3-state Potts model on the zincblende lattice, with J₁, J₂, J₂′, J₃ and J₄

The infinite zincblende lattice has sites (0,0,0) of type A and (1,1,1) of type B, repeated with periods (2,2,0), (2,0,2) and (0,2,2), with metric R² = x² + y² + z². Each site has one of 3 colours s, and H = Σ J δ(sᵢ, sⱼ), counting each pair once, with couplings labelled by symmetry class.

class | R² | example | pairs per site
1 | 3 | (0,0,0) to (1,1,1), A–B | 2
2 | 8 | (0,0,0) to (2,2,0), A–A | 3
2′ | 8 | (−1,−1,1) to (1,1,1), B–B | 3
3 | 11 | (0,0,0) to (−3,1,1), A–B | 6
4 | 16 | (0,0,0) to (4,0,0), A–A | 3/2

Bound the ground-state energy per site, E₀, for (J₁, J₂, J₂′, J₃, J₄) = (4, 2, 2, 3, 3), (5, 4, −5, 4, 1) and (12, 4, 5, −2, −1).

With spatial averages P = ⟨δ(sᵢ, sⱼ)⟩, the energy per site is E = 2J₁P₁ + 3J₂P₂ + 3J₂′P₂′ + 6J₃P₃ + (3/2)J₄P₄. An inequality that holds in every state of a small cluster can be averaged over all the cluster's symmetry images. That makes it a linear constraint on these moments in any configuration, periodic or not. Below, a, b, c, … are the values on a cluster's sites, in order, and brackets give the classes of their pairs. Each step adds a constraint that the last optimum violates, and minimizes E again. The steps were picked from a wider search, with the final certificate known.

For (4, 2, 2, 3, 3), E = 8P₁ + 6P₂ + 6P₂′ + 18P₃ + (9/2)P₄. Term by term, E ≥ 0 at the moments (P₁, P₂, P₂′, P₃, P₄) = (0, 0, 0, 0, 0).
On the 4-site cluster a (1,−1,−1), b (0,0,0), c (4,0,0), d (1,1,1) [ab, bd in class 1; ad in 2′; ac, cd in 3; bc in 4], unit weights give ⟨Σ N²⟩ = 4 + 4P₁ + 2P₂′ + 4P₃ + 2P₄ ≥ 4+1+1, or L₁ = −1 + 2P₁ + P₂′ + 2P₃ + P₄ ≥ 0. Here N is the total weight of the sites of one colour, and 3 integers with a given sum have the least Σ N² when as equal as possible. It was −1 at the last optimum; now linear programming gives E ≥ 4 at (1/2, 0, 0, 0, 0).
On the tetrahedron a (3,1,−1), b (2,−2,0), c (0,0,0), d (2,0,2) [bc, bd, cd in 2; ab, ac, ad in 3], unit weights give ⟨Σ N²⟩ = 4 + 6P₂ + 6P₃ ≥ 4+1+1, or L₂ = −1 + 3P₂ + 3P₃ ≥ 0. It was −1; now E ≥ 6 at (1/2, 1/3, 0, 0, 0).
On the tetrahedron a (0,0,0), b (−3,1,1), c (−1,3,1), d (−1,1,3) [bc, bd, cd in 2′; ab, ac, ad in 3], unit weights give ⟨Σ N²⟩ = 4 + 6P₂′ + 6P₃ ≥ 4+1+1, or L₃ = −1 + 3P₂′ + 3P₃ ≥ 0. It was −1; now E ≥ 20/3 at (1/3, 1/3, 1/3, 0, 0).
On a (3,1,−1), b (2,−2,0), c (0,0,0), d (4,0,0), e (1,1,1) [ad, ce in 1; bc, bd in 2; ae in 2′; ab, ac, be, de in 3; cd in 4], unit weights give ⟨Σ N²⟩ = 5 + 4P₁ + 4P₂ + 2P₂′ + 8P₃ + 2P₄ ≥ 4+4+1, or L₄ = −2 + 2P₁ + 2P₂ + P₂′ + 4P₃ + P₄ ≥ 0. It was −1/3; now E ≥ 23/3 at (1/3, 1/2, 1/3, 0, 0).
On a (1,−1,−1), b (3,1,−1), c (0,0,0), d (4,0,0), e (3,−1,1), f (1,1,1) [ac, bd, cf, de in 1; ab, ae, af, be, bf, ef in 2′; ad, bc, ce, df in 3; cd in 4], weights 1, 1, 2, 2, 1, 1 give ⟨Σ N²⟩ = 12 + 16P₁ + 12P₂′ + 16P₃ + 8P₄ ≥ 9+9+4, or L₅ = −5 + 8P₁ + 6P₂′ + 8P₃ + 4P₄ ≥ 0. It was −1/3; now E ≥ 31/4 at (3/8, 11/24, 1/3, 0, 0).
On (0,0,0), (4,0,0), (2,4,2) [ab in 4; ac, bc in a further class 6, with R² = 24], weights 1, 1, −1 give ⟨Σ N²⟩ = 3 + 2P₄ − 4P₆ ≥ 1, or 1 + P₄ − 2P₆ ≥ 0. On the tetrahedron a (1,−1,−1), b (4,0,0), c (1,1,1), d (0,−2,2) [ac in 2′; ab, ad, bc, cd in 3; bd in 6], unit weights give ⟨Σ N²⟩ = 4 + 2P₂′ + 8P₃ + 2P₆ ≥ 4+1+1, or −1 + P₂′ + 4P₃ + P₆ ≥ 0. Adding these two with weights 1 and 2 cancels P₆ and leaves L₆ = −1 + 2P₂′ + 8P₃ + P₄ ≥ 0. It was −1/3; now E ≥ 71/9 at (13/36, 7/18, 5/18, 1/18, 0).
On a (1,−1,−1), b (2,−2,0), c (0,0,0), d (4,0,0), e (2,2,0), f (3,−1,1), g (1,1,1) [ab, ac, bf, cg, df, eg in 1; bc, bd, ce, de in 2; af, ag, fg in 2′; ad, ae, bg, cf, dg, ef in 3; be, cd in 4], unit weights give ⟨Σ N²⟩ = 7 + 12P₁ + 8P₂ + 6P₂′ + 12P₃ + 4P₄ ≥ 9+4+4, or L₇ = −5 + 6P₁ + 4P₂ + 3P₂′ + 6P₃ + 2P₄ ≥ 0. It was −1/9; now E ≥ 8 at (1/4, 1/2, 1/2, 0, 0).
The certificate is E − 8 = L₄ + L₆ + L₇ + (1/2)P₄, in which no term is negative. From above, a search of periodic cells suggests colour 1 at (0,0,0), (2,2,0), (1,1,1), (2,0,2), (0,2,2); colour 2 at (−2,2,0), (0,−2,2), (−2,0,2), (0,0,4), (1,1,5); otherwise colour 3, with periods (4,4,0), (4,0,4), (0,4,4) (16-site cell). Per cell 8 of 32, 24 of 48, 24 of 48, 0 of 96 and 0 of 24 pairs are alike, which matches the optimum, so E₀ = 8.
Relative to the ordering energy (a uniformly random configuration’s energy minus this one’s), 85/6 − 8 = 37/6, the gap went 130%, 65%, 32%, 22%, 5.4%, 4.1%, 1.8%, 0, and dropping one constraint reopens it to 1.8% (L₄), 4.1% (L₆) or 1.8% (L₇). For general couplings the multipliers are (9J₂ − 4J₁)/2 on L₄, (3J₂′ − J₁)/2 on L₆, (2J₁ − 3J₂)/2 on L₇, 6J₁ − 9J₂ − 12J₂′ + 6J₃ on P₃ and (J₁ − 3J₂ − 3J₂′ + 3J₄)/2 on P₄. Varying J₂ alone, the proof holds for 16/9 ≤ J₂ ≤ 2.

For (5, 4, −5, 4, 1), E = 10P₁ + 12P₂ − 15P₂′ + 24P₃ + (3/2)P₄. With L₁ to L₇, E ≥ −21/2 at (0, 1/3, 1, 0, 1/3).
On a (2,−2,0), b (0,0,0), c (4,0,0), d (2,2,0), e (1,1,1), f (2,0,2) [be, de, ef in 1; ab, ac, af, bd, bf, cd, cf, df in 2; ae, ce in 3; ad, bc in 4], weights 1, 1, 1, 1, 2, 1 give ⟨Σ N²⟩ = 9 + 12P₁ + 16P₂ + 8P₃ + 4P₄ ≥ 9+4+4, or L₈ = −2 + 3P₁ + 4P₂ + 2P₃ + P₄ ≥ 0. It was −1/3; now E ≥ −10 at (0, 1/3, 1, 0, 2/3).
The certificate is E + 10 = 2L₂ + (3/2)L₈ + (11/2)P₁ + 15(1 − P₂′) + 15P₃. Take colour 1 where 2x + z ≡ 0, 2 mod 8; colour 2 for 4, 6; otherwise colour 3 (8-site cell). Per cell 0 of 16, 8 of 24, 24 of 24, 0 of 48 and 8 of 12 pairs are alike, which matches the optimum, so E₀ = −10.
Relative to the ordering energy, 65/6 + 10 = 125/6, the gap went 2.4%, 0, and dropping one constraint reopens it to 2.4% (L₂) or 2.4% (L₈). As P₂ = 1/3 + (1/3)L₂ − P₃, any configuration within ε of E₀ has 1/3 − (1/15)ε ≤ P₂ ≤ 1/3 + (1/6)ε.

For (12, 4, 5, −2, −1), E = 24P₁ + 12P₂ + 15P₂′ − 12P₃ − (3/2)P₄. With L₁ to L₈, E ≥ −27/2 at (0, 0, 0, 1, 1).
On (3,1,−1), (0,0,0), (3,−1,1) [ac in 2′; ab, bc in 3], weights 1, −1, 1 give ⟨Σ N²⟩ = 3 + 2P₂′ − 4P₃ ≥ 1, or L₉ = 1 + P₂′ − 2P₃ ≥ 0. It was −1; now E ≥ −15/2 at (0, 0, 0, 1/2, 1).
On (0,0,0), (4,0,0), (1,1,1) [ac in 1; bc in 3; ab in 4], weights 1, −1, 1 give ⟨Σ N²⟩ = 3 + 2P₁ − 2P₃ − 2P₄ ≥ 1, or L₁₀ = 1 + P₁ − P₃ − P₄ ≥ 0. It was −1/2; now E ≥ −13/3 at (0, 1/9, 1/9, 5/9, 4/9).
On the sites of L₁, weights 1, 1, −1, 1 give ⟨Σ N²⟩ = 4 + 4P₁ + 2P₂′ − 4P₃ − 2P₄ ≥ 1+1, or L₁₁ = 1 + 2P₁ + P₂′ − 2P₃ − P₄ ≥ 0. It was −4/9; now E ≥ −9/5 at (0, 1/5, 1/5, 3/5, 0).
On the centred tetrahedron a (0,0,0), b (2,2,0), c (1,1,1), d (2,0,2), e (0,2,2) [ac, bc, cd, ce in 1; ab, ad, ae, bd, be, de in 2], unit weights give ⟨Σ N²⟩ = 5 + 8P₁ + 12P₂ ≥ 4+4+1, or L₁₂ = −1 + 2P₁ + 3P₂ ≥ 0. It was −2/5; now E ≥ −1 at (0, 1/3, 1/9, 5/9, 0).
On the centred tetrahedron a (1,−1,−1), b (−1,1,−1), c (0,0,0), d (−1,−1,1), e (1,1,1) [ac, bc, cd, ce in 1; ab, ad, ae, bd, be, de in 2′], unit weights give ⟨Σ N²⟩ = 5 + 8P₁ + 12P₂′ ≥ 4+4+1, or L₁₃ = −1 + 2P₁ + 3P₂′ ≥ 0. It was −2/3; now E ≥ 1 at (0, 1/3, 1/3, 2/3, 0).
On a (1,−1,−1), b (−1,1,−1), c (0,0,0), d (2,2,0), e (−1,−1,1), f (1,1,1), g (2,0,2), k (0,2,2), with [ab] for δ(a, b), add these lines, whose means follow the arrows:
  [ac] + [bc] + [ce] + [cf] + [df] + [fg] + [fk] → 7P₁
  [dg] + [dk] + [gk] → 3P₂
  [ab] + [ae] + [be] → 3P₂′
  −([ad] + [ag] + [bd] + [bk] + [eg] + [ek]) → −6P₃
Over 3⁸ states the least sum is −1, so L₁₄ = 1 + 7P₁ + 3P₂ + 3P₂′ − 6P₃ ≥ 0. It was −1; now E ≥ 12/5 at (1/5, 1/5, 1/5, 3/5, 2/5).
On a (2,0,−2), b (1,−1,−1), c (3,1,−1), d (2,−2,0), e (0,0,0), f (4,0,0), g (2,2,0), k (3,−1,1), l (1,1,1), m (2,0,2), add:
  [ab] + [ac] + [bd] + [be] + [cf] + [cg] + [dk] + [el] + [fk] + [gl] + [km] + [lm] → 12P₁
  [ad] + [ae] + [af] + [ag] + [de] + [df] + [dm] + [eg] + [em] + [fg] + [fm] + [gm] → 12P₂
  −2([ak] + [al] + [bf] + [bg] + [bm] + [cd] + [ce] + [cm] + [dl] + [ek] + [fl] + [gk]) → −24P₃
  −([am] + [dg] + [ef]) → −3P₄
Over 3¹⁰ states the least sum is −10, so L₁₅ = 10 + 12P₁ + 12P₂ − 24P₃ − 3P₄ ≥ 0. It was −4/5; now E ≥ 22/9 at (1/9, 7/27, 7/27, 5/9, 10/27).
The certificate is E − 22/9 = (4/3)L₁₁ + (22/9)L₁₂ + (29/9)L₁₃ + (4/3)L₁₄ + (1/18)L₁₅. Take colour 1 at (0,2,−2), (1,7,−1), (2,−2,0), (0,0,0), (4,0,0), (−2,6,0), (−3,1,1), (1,1,1), (−1,3,1), (3,7,1), (1,9,1), (4,2,2), (0,6,2), (1,−1,3), (3,5,3), (0,4,4); colour 2 at (0,−2,−2), (1,3,−1), (−2,2,0), (−4,4,0), (2,6,0), (0,8,0), (1,−3,1), (−1,−1,1), (3,3,1), (5,5,1), (0,2,2), (2,4,2), (3,1,3), (1,7,3), (0,0,4), (1,5,5); otherwise colour 3, with periods (6,0,−2), (2,0,6), (4,10,2) (50-site cell). Per cell 8 of 100, 42 of 150, 42 of 150, 156 of 300 and 12 of 75 pairs are alike, and the moments are (2/25, 7/25, 7/25, 13/25, 4/25), so 22/9 ≤ E₀ ≤ 3. The gap, (4/3)·(6/25) + (4/3)·(3/25) + (1/18)·(34/25) = 5/9, comes from L₁₁ = 6/25, L₁₄ = 3/25 and L₁₅ = 34/25. The search did not close it.
Relative to the ordering energy, 25/2 − 3 = 19/2, the gap went 174%, 111%, 77%, 51%, 42%, 21%, 6.3%, 5.8%, and dropping one constraint widens it to 8.3% (L₁₁), 20% (L₁₂), 30% (L₁₃), 11% (L₁₄) or 6.3% (L₁₅). The simpler choice of colour 1 at (1,3,−1), (0,0,0), (−2,2,0), (−1,1,3); colour 2 at (0,2,−2), (1,1,1), (3,3,1), (1,5,1), (0,2,2), (0,0,4); otherwise colour 3, with periods (2,−4,2), (4,4,0), (0,4,4) (16-site cell) has moments (1/8, 1/4, 1/4, 25/48, 1/4), so the certificate's nonzero terms are L₁₁ = 5/24, L₁₄ = 1/4 and L₁₅ = 5/4, and it lies (4/3)·(5/24) + (4/3)·(1/4) + (1/18)·(5/4) = 49/72 above the lower bound.

The searches whose results were kept took 3 s.